Weighted clusters for a compass-type model on a four-coordinated hexagonal net, K = (0.8, 1)

Spins 1/2 with Pauli matrices σ = (X, Y, Z) sit on an infinite four-coordinated hexagonal net. Its 3D cell has six sites (A1 to A6), and A6(1,1,0) is A6 shifted by (1,1,0) cells. Each cell's twelve bonds form two symmetry classes:
class 1, K₁ = 0.8: x-bonds A1–A5, A2–A6(1,1,0), A3–A4(−1,0,0); y-bonds A1–A5(0,1,0), A2–A6, A3–A4 (making chains)
class 2, K₂ = 1: z-bonds A1–A2, A1–A3, A2–A3(0,0,−1), A4–A5, A4–A6(1,0,1), A5–A6(1,0,0) (making chains)
H = Σ K σᵞᵢσᵞⱼ counts each bond once. Here γ is the bond's own axis. Bound the ground-state energy per site, e.

Bounds are rounded outwards (lower ones down, upper ones up). Gaps and percentages come from the printed numbers.

Let k₁, k₂ be the means of ⟨σᵞσᵞ⟩ over each class. Then e = 0.8 k₁ + k₂. A symmetry that permutes the bonds' axes permutes X, Y and Z with them, by a rotation that includes time reversal if the permutation is odd. A site's half of its bonds splits by axis into anticommuting sums, with norms (0.4, 0.4, 1) at A1. Their squares add, so e ≥ −√(0.4² + 0.4² + 1²) ≥ −1.1490.

Any state bounds e from above. These repeat a unit along the given cell vectors, perhaps with commuting or disjoint gates on top, so that interval arithmetic can evaluate them on the infinite lattice.
optimized unit | repeated by | e ≤
twelve unentangled spins | (1,1,−1) (1,0,0) (0,1,1) | −1 + 10⁻⁶
twelve spins with 24 commuting gates exp(−iθSᶻSᶻ), one a bond, in local axes | (1,1,−1) (1,0,0) (0,1,1) | −1.0784
one 16-site and one 8-site cluster | (1,2,0) (1,1,−2) (1,0,0) | −1.0300
one 16-site and one 8-site cluster joined by five 4-site and two 2-site gates | (1,2,0) (1,1,−2) (1,0,0) | −1.0695

For Anderson's cluster bound, spread one cell's total couplings, 4.8 for k₁ and 6 for k₂, over the matching terms in a cluster, to make an operator W. Averaged over its symmetry copies, ⟨W⟩ = 6e in the ground state, so e ≥ λ/6 for its lowest eigenvalue λ. The weights can be tuned, and other terms added with weights that cancel over equivalent places, since neither changes that average. These are five of 35 clusters tried with tuned weights, each the best trade-off of bound and simplicity in its size range, except III, picked as a weaker contrast:
I, A1 with its four neighbours: A1, A2, A3, A5, A5(0,1,0)
II, a class-2 bond with its six neighbours: A1, A2, A5(0,1,0), A6(1,1,0), A3, A3(0,0,−1), A5, A6
III, a hexagon with four of its twelve neighbours: A1, A2, A6, A5(−1,0,0), A4(−1,0,0), A3, A2(0,0,1), A3(0,0,−1), A6(0,0,1), A4(−1,0,−1)
IV, A1 with its four neighbours and six further sites: A1, A2, A3, A5, A5(0,1,0), A4, A6(1,1,0), A6, A4(−1,0,0), A2(0,0,1), A3(0,0,−1)
V, A1 with its four neighbours and seven further sites: A1, A2, A3, A6, A4(−1,0,0), A5(−1,0,0), A5, A5(0,1,0), A4, A6(1,1,0), A2(0,0,1), A3(0,0,−1)

The table has certified lower bounds on e, with the number of free weights in brackets. The gap is from a row's best bound to the best trial state's energy, relative to that energy's magnitude, 1.0784.
cluster | sites | bonds by class | equal weights | tuned weights | added pair terms | added four-site terms | gap | seconds
I | 5 | 2+2 | −1.1490 | none free | −1.1490 (2) | none free | 6.5% | <0.1
II | 8 | 4+4 | −1.1337 | −1.1010 (3) | −1.1010 (18) | not run | 2.1% | 0.2
III | 10 | 4+8 | −1.2393 | −1.2111 (2) | −1.1803 (12) | not run | 9.4% | 0.4
IV | 11 | 6+6 | −1.1245 | −1.0886 (4) | −1.0886 (49) | not run | 0.95% | 6
V | 12 | 6+8 | −1.1424 | −1.0886 (5) | −1.0886 (58) | not run | 0.95% | 6
On IV, tuned weights close 78% of the gap from −1.1245 and added pair terms none. The 8 sites of II beat the 10 of III by 0.0793.

Number the sites of IV from 1 to 11. Each row's terms share its weight evenly.
for | terms | equal weight | mean in a ground state of that W | tuned weight
k₁ | 1–4, 1–5 | 1.6 | −0.286 | 2.4
k₁ | 2–7, 3–6 | 1.6 | −0.266 | 1.2
k₁ | 2–8, 3–9 | 1.6 | −0.378 | 1.2
k₂ | 1–2, 1–3 | 2 | −0.821 | 5.6
k₂ | 2–11, 3–10 | 2 | −0.883 | 0.4
k₂ | 4–6, 5–7 | 2 | −0.926 | 0
Equal weights let k₂ be −0.926 on 4–6 but −0.821 on the equivalent 1–2. Tuning gives these two terms the weights 0 and 2.8, and both means become −0.897 in a mixture of the tuned W's lowest states. With these rounded weights, interval Cholesky factorization proves W ≥ −6.5314, so e ≥ −1.0886.

So −1.0886 ≤ e ≤ −1.0784, which is 0.0784 to 0.0886 below the unentangled state's −1.
uncertified mean | optimum of cluster IV | best trial state | difference × coefficient in e
k₁ | −0.2399 | −0.1920 | 0.0383
k₂ | −0.8967 | −0.9248 | −0.0281
The last column adds up to 0.0102, which is cluster IV's gap.

Retuning cluster IV, without added terms, at other values of K₁ gives these bounds, beside its uncertified means:
K₁ | e ≥ | k₁ | k₂
0.2 | −1.0051 | −0.05 | −0.99
0.4 | −1.0206 | −0.11 | −0.98
0.6 | −1.0479 | −0.17 | −0.95
1 | −1.1442 | −0.32 | −0.83
1.2 | −1.2150 | −0.39 | −0.75
1.6 | −1.3973 | −0.51 | −0.58
Used as a trial state at another K₁, the original ground state has energy e + (k₁)(K₁ − 0.8), which can't be below that row's bound. Since e ≤ −1.0784, K₁ = 1 gives k₁ ≥ (−1.1442 + 1.0784)/0.2 ≥ −0.329 and K₁ = 0.6 gives k₁ ≤ (−1.0479 + 1.0784)/(−0.2) ≤ −0.152.